Making a bootstrap see the offset charge of a Cooper-pair box with Josephson energy −4 cos φ − 0.25 cos 2φ − cos 4φ

An island has H = 4(n − g)² + V in units of e²/2C, with V = −4 cos φ − 0.25 cos 2φ − cos 4φ and offset charge g = 0.5. The phase has period 2π, and n = −i d/dφ counts Cooper pairs, with no cut-off. Bound the ground energy E₀.

Bounds, including those on the charging energy, ε and the shift, are rounded outwards (lower ones down, upper ones up). Gaps and percentages come from the printed numbers.

The charging energy is 4n² − 4n + 1. With u = exp(iφ), n − g has the same commutators as n, so squares alone can't prove more than the ground energy at g = 0. But charges are integers, which makes P = n(n − 1) nonnegative.

Subtracting
  0.2n(n − 1)
leaves the charging energy 3.8n² − 3.8n + 1, which is at least 0.05 for all real n. Its offset can only raise the energy, so E₀ ≥ 0.05 + min ε, where ε is the local energy of any exp F under 3.8n² + V. Take
  F = 0.73 cos φ − 0.01 cos 2φ + 0.01 cos 4φ
  ∂F = −0.73 sin φ + 0.02 sin 2φ − 0.04 sin 4φ
  ε = −1.01631 − 1.17052 cos φ + 0.61355 cos 2φ − 0.16644 cos 3φ − 0.39124 cos 4φ + 0.11096 cos 5φ − 0.00304 cos 6φ + 0.00304 cos 8φ
A sum of squares proves ε ≥ −2.03, so E₀ ≥ −1.98. With more harmonics,
  F = 0.9 cos φ − 0.07 cos 2φ + 0.02 cos 3φ + 0.01 cos 4φ
  ε = −1.58612 − 0.0784 cos φ + 0.04108 cos 2φ + 0.0684 cos 3φ − 0.14956 cos 4φ + 0.10488 cos 5φ − 0.01444 cos 6φ + 0.00912 cos 7φ + 0.00304 cos 8φ
Now ε ≥ −1.82, so E₀ ≥ −1.77. On the charge states −1, 0, 1, 2,
  H = [9, −2, −0.125, 0; −2, 1, −2, −0.125; −0.125, −2, 1, −2; 0, −0.125, −2, 9],
and the vector (0.2, 1, 1, 0.2) gives E₀ ≤ −1.432.

Level L imposes ⟨O†O⟩ ≥ 0 on products of up to L of V's exponentials, or up to L − 1 and one charge, and ⟨O†PO⟩ ≥ 0 on products of up to L − 1. The duals are checked exactly. The gap is the distance to the best upper bound, relative to the shift E₀(g) − E₀(0) ≈ 0.117.

L | free moments | lower bound without P | with P | gap | seconds
1 | 12 | −1.75 | −1.75 | 2.5 | 0.02
2 | 35 | −1.5743 | −1.4589 | 0.013 | 0.09
3 | 59 | −1.57421315 | −1.45736111 | 5.0×10⁻⁶ | 0.4

A trial state with |n| ≤ 30 gives E₀ ≤ −1.45736052. At g = 0, the last bound without P and a similar trial state put E₀(0) in [−1.57421315, −1.57421314], so the shift lies in [0.11685203, 0.11685263]. At level 2 the heaviest term with P is about 1.7 O†PO, with O ≈ 1 − 0.2u − 0.2u⁻¹, rounded to tenths and without any smaller terms.

kept at level 2 (selected cases) | lower bound | part of the full gain
no P | −1.5743 | 0%
only ⟨P⟩ ≥ 0 | −1.5743 | 0%
everything | −1.4589 | 100%

The last optimum without P has ⟨n⟩ = g and ⟨n(n − 1)⟩ = 0.0014, so ⟨P⟩ ≥ 0 by itself doesn't exclude it.

As the offset varies:

g | E₀, from level 2 and a trial state
0.1 | [−1.5651, −1.5637]
0.2 | [−1.5375, −1.5358]
0.3 | [−1.5014, −1.4998]
0.4 | [−1.4710, −1.4693]